Classical Heisenberg spins on the centred square lattice, with J₁ and J₂

The infinite centred square lattice consists of the integer points (x, y), of type A where x + y is even and B where it is odd, with metric R² = x² + y². Each site has a classical unit vector S in three dimensions, and H = Σ J Sᵢ·Sⱼ, counting each pair once, with couplings labelled by symmetry class.

class | R² | example | pairs per site
1 | 1 | (0,0) to (1,0), A–B | 2
2 | 2 | (0,0) to (1,1), A–A | 1

Bound the ground-state energy per site, E₀, for (J₁, J₂) = (−6, 5), (5, 4), (10, 3) and (4, 3).

Decimal bounds are rounded outwards (lower ones down, upper ones up). Gaps come from the printed bounds.

The Luttinger–Tisza method relaxes |S| = 1 on every site to ⟨|S|²⟩ = 1 on average. The energy is then a quadratic form in Fourier modes, so E₀ ≥ min λ(k), where λ is the lowest eigenvalue of Λ = ½ Σ J e^(ik·r), summed over the separations r from one sublattice to another. Here k·r = ux + vy, and the sublattices are those of (0,0) and (1,0). The nonzero upper entries are
Λ₁₁ = 2J₂ cos u cos v
Λ₁₂ = J₁(cos u + cos v)

Symmetric points of the zone, with some exact eigenvalues, are:
k₁ = (0°, 0°)
k₂ = (180°, 0°): −2J₂, 0
k₃ = (90°, 90°): 0 (×2)

For (−6, 5), in terms of each class's mean C = ⟨Sᵢ·Sⱼ⟩, the energy per site is E = −12C₁ + 5C₂ ≥ −17. A squared sum of the spins a, b, c, … of a cluster is never negative, and averaging it over the cluster's symmetry images constrains these means. Brackets give the classes of its pairs. Elaborate squares can do better than simple ones, but are listed only where they match the best bound from λ.
On the right triangle a (0,0), b (1,0), c (1,1) [ab, bc in class 1; ac in 2], ⟨|a − 2b + c|²⟩ = 6 − 8C₁ + 2C₂, so L₁ = 3 − 4C₁ + C₂ ≥ 0.
On the sites of L₁, L₂ = ⟨|a − b + c|²⟩ = 3 − 4C₁ + 2C₂ ≥ 0. So E + 9 = L₁ + 2L₂ ≥ 0.
In floating point, λ = −8, −10, 0 at the symmetric points. The least found is −10, at k₂. That is weaker than the bound so far. The eigenvector at (180°, 0°) would need |S|² = (2, 0) on the sublattices.
Lyons and Kaplan fix ⟨|S|²⟩ on each type of site, so a shift of Λ’s diagonal that sums to zero costs unit spins nothing. Adding 7/5 on A and −7/5 on B lifts the least λ to −43/5, at k₁ and k₂. A grid of N steps along each reciprocal period misses at most B(2π/N)²/8, where B sums bounds on Λ's second derivatives in those phases. With B = 16, the grid N = 8192 (refined only where needed, in interval arithmetic) has the least λ = −43/5, and so proves E₀ ≥ −8.6001.
Collinear spins at azimuth k·r + φ on the site at r (one φ for each sublattice), with k = (0°, 0°), φ = (0°, 0°), all at polar angle 90° (as whenever none is given), have C = (1, 1) and E = −7. Coplanar spins with k = (0°, 180°), φ = (180°, 180°) and polar angles (126.9°, 180°) have C = (0.60042, −0.27899) and E ≤ −8.5999. So −8.6001 ≤ E₀ ≤ −8.5999. Relative to the size of the upper bound, the gaps were 98% (bonds), 4.7% (squares) and 0.0023% (Lyons–Kaplan, all from the grid and rounding).

For (5, 4), E = 10C₁ + 4C₂ ≥ −14.
On the sites of L₁, ⟨|a + 2b + c|²⟩ = 6 + 8C₁ + 2C₂, so L₃ = 3 + 4C₁ + C₂ ≥ 0.
On the sites of L₁, L₄ = ⟨|a + b + c|²⟩ = 3 + 4C₁ + 2C₂ ≥ 0. So E + 15/2 = L₃ + (3/2)L₄ ≥ 0.
Here λ = −6.7703, −8, 0 at the symmetric points. The least found is −8, at k₂. That is weaker than the bound so far. The eigenvector at (180°, 0°) would need |S|² = (2, 0) on the sublattices.
Adding 7/8 on A and −7/8 on B lifts the least λ to −57/8, at k₁ and k₂. With B = 13, the grid N = 8192 has the least λ = −57/8, and so proves E₀ ≥ −7.1251.
Collinear spins with k = (0°, 0°), φ = (0°, 180°) have C = (−1, 1) and E = −6. Coplanar spins with k = (180°, 0°), φ = (180°, 0°) and polar angles (128.7°, 0°) have C = (−0.62524, −0.21814) and E ≤ −7.1249. So −7.1251 ≤ E₀ ≤ −7.1249. The gaps were 96% (bonds), 5.3% (squares) and 0.0028% (Lyons–Kaplan, all from the grid and rounding).

For (10, 3), E = 20C₁ + 3C₂ ≥ −23. Better, E + 17 = 3L₃ + 8(1 + C₁) ≥ 0.
Here λ = −17.2237, −6, 0 at the symmetric points. The least found is −17.2237, at k₁. That is weaker than the bound so far. The eigenvector at (0°, 0°) would need |S|² = (0.85, 1.15) on the sublattices.
Adding −3 on A and 3 on B lifts the least λ to −17, at k₁.
Collinear spins with k = (0°, 0°), φ = (0°, 180°) have C = (−1, 1) and E = −17. So E₀ = −17. The gaps were 35% (bonds) and 0 (squares).

For (4, 3), E = 8C₁ + 3C₂ ≥ −11. Better, E + 6 = L₃ + L₄ ≥ 0.
Here λ = −5.5440, −6, 0 at the symmetric points. The least found is −6, at k₂. The eigenvector at (180°, 0°) would need |S|² = (2, 0) on the sublattices.
Adding 1/3 on A and −1/3 on B lifts the least λ to −17/3, at k₁ and k₂. With B = 10, the grid N = 8192 has the least λ = −17/3, and so proves E₀ ≥ −5.6667.
Collinear spins with k = (0°, 0°), φ = (0°, 180°) have C = (−1, 1) and E = −5. Coplanar spins with k = (180°, 0°), φ = (0°, 0°) and polar angles (48.2°, 180°) have C = (−0.66653, −0.11147) and E ≤ −5.6666. So −5.6667 ≤ E₀ ≤ −5.6666. The gaps were 94% (bonds), 5.9% (squares) and 0.0018% (Lyons–Kaplan, all from the grid and rounding).